¹⁰⁵Zr in the d5/2–s1/2–d3/2–g7/2 shell model with pairing and quadrupole forces, spin 1/2

¹⁰⁵Zr is modelled as 15 neutrons outside an inert ⁹⁰Zr core, in the finite basis of the orbits 1d5/2, 2s1/2, 1d3/2 and 0g7/2 at ε = 0, 1.2, 2 and 2.2 MeV. They interact only through pairing of time-reversed states, with G = 0.2 MeV (so that a J = 0 pair in one orbit gains (j + ½)G), and the force −0.02 MeV·(r₁r₂/b²)² P₂(cos θ₁₂) between distinct nucleons, for oscillator orbitals of length b. Bound E, the lowest of the 107 levels with spin I = 1/2.

Bounds are rounded outwards (lower ones down, upper ones up). Gaps come from the printed numbers.

Some diagonal elements of the interaction V, in MeV:
s1/2–s1/2, J = 0: −0.20
s1/2–d3/2, J = 1, 2: 0.11, 0.02
s1/2–g7/2, J = 3, 4: 0, 0
d3/2–d3/2, J = 0, 2: −0.52, 0.07
d3/2–g7/2, J = 2…5: −0.09, 0.04, 0.04, 0.05
g7/2–g7/2, J = 0, 2, 4, 6: −0.94, −0.07, 0.05, 0.05
Between J = 0 pairs in d5/2, s1/2, d3/2, g7/2, V ≈ [−0.74, −0.54, −0.53, −0.70; −0.54, −0.20, −0.44, −0.40; −0.53, −0.44, −0.52, −0.70; −0.70, −0.40, −0.70, −0.94].

Average over all determinants of (d5/2)⁶ (s1/2)² (d3/2)⁴ (g7/2)³. Pair counts times means of the unrounded V are 15·(−0.0123) for d5/2–d5/2, 12·0.0560 for d5/2–s1/2, 24·0.0086 for d5/2–d3/2, 18·0.0017 for d5/2–g7/2, 1·(−0.2000) for s1/2–s1/2, 8·0.0560 for s1/2–d3/2, 6·(−0.0263) for d3/2–d3/2, 12·0.0231 for d3/2–g7/2 and 3·(−0.0080) for g7/2–g7/2, with a mean of 0 for the other 6 pairs. With Σε = 17, this centroid, taken without regard to spin, is 18.07.

H is the sum over 105 pairs of V + (ε₁ + ε₂)/14, whose lowest eigenvalues are at least −2.153 (J = 0), −0.173 (J = 2), −0.052 (J = 4) and −0.051 (J = 0). So E ≥ 105·(−2.153) ≥ −226.07. By Sasaki's bound one pair state holds at most (15 − 1)/2 = 7 pairs, so filling the multiplets gives E ≥ 7·(−2.153) + 35·(−0.173) + 63·(−0.052) ≥ −24.41.

Minimizing ⟨H⟩ over two-body density matrices that obey necessary conditions gives a lower bound. Coupled to good angular momentum, the matrix has 94 entries, with ⟨I²⟩ = 3/4. D, Q and G require ⟨O†O⟩ ≥ 0 for O = aa, a†a† and a†a, and T1 and T2 require ⟨O†O + OO†⟩ ≥ 0 for a†a†a† and a†a†a, in blocks labelled by the rank of O. Where a row's optimum clearly violates a block not yet imposed, one is named.
conditions | blocks, largest size | E ≥ | gap | violated eigenvalue | time
D | 7, 8 | −126.64 | 7680% | G(1): −17 | 40 ms
DQ | 14, 8 | 5.74 | 563% | G(1): −1.1 | 50 ms
DG | 15, 13 | 13.91 | 124% | Q(2): −0.24 | 90 ms
DQG | 22, 13 | 14.57 | 88% | T2(7/2): −0.089 | 0.1 s
+T1 | 31, 28 | 14.57 | 88% | T2(7/2): −0.088 | 0.3 s
+T2 | 41, 89 | 14.80 | 76% | – | 2 s
From above, diagonalization (1,651 states, 0.6 s) gives 16.21. So 14.80 ≤ E ≤ 16.21 MeV, with the lower bound from the +T2 row, whose own certificate isn't printed. Gaps to that upper bound are shares of 1.86 MeV, the trial state's gain below the centroid.

In the trial state, the DQG certificate's squares make up its gap of 1.64 MeV (G 84%, Q 16%). Of its 8 G blocks, these matter most. Listed, from unrounded values, are the lowest eigenvalue at the DQ optimum, the MeV lost if the block is dropped, its squares' value in the trial state, and the main transitions in its leading square.
block | eigenvalue | loss | value | transitions
(3) | −1.08 | 0.29 | 0.46 | 31% d5/2→d5/2, 27% g7/2→d5/2, 13% g7/2→s1/2
(1) | −1.08 | 0.18 | 0.35 | 61% d5/2→d5/2, 20% g7/2→d5/2, 8% d3/2→d3/2
(5) | −0.40 | 0.057 | 0.01 | 32% g7/2→d5/2, 26% g7/2→g7/2, 19% d3/2→g7/2
(2) | −1.07 | 0.022 | 0.35 | 33% g7/2→d5/2, 22% s1/2→d5/2, 14% d3/2→s1/2

The orbits' occupations (uncertified), and the number of pairs in the fullest J = 0 state:
optimum | d5/2 | s1/2 | d3/2 | g7/2 | pairs
DQ | 5.42 | 1.29 | 2.57 | 5.72 | 7.03
DQG | 5.82 | 1.71 | 2.46 | 5.01 | 2.29
+T1 | 5.82 | 1.71 | 2.46 | 5.01 | 2.29
+T2 | 5.81 | 1.70 | 2.45 | 5.04 | 2.25
diagonalization | 5.88 | 1.02 | 2.75 | 5.35 | 2.02

The lowest level of each of these spins, with the same H, has these two lower bounds and upper bound:
I | DQG | +T2 | E ≤
1/2 | 14.57 | 14.80 | 16.21
3/2 | 14.62 | 14.89 | 15.90
5/2 | 14.70 | 15.05 | 16.96
7/2 | 14.82 | 15.28 | 15.80
9/2 | 14.98 | 15.59 | 17.14
11/2 | 15.19 | 15.97 | 17.21
13/2 | 15.47 | 16.43 | 17.48
These figures can't order I = 1/2, 3/2, 5/2 or 9/2 against I = 7/2. Above the I = 7/2 level, I = 11/2 lies at 0.17 to 1.93 and I = 13/2 lies at 0.63 to 2.20 MeV.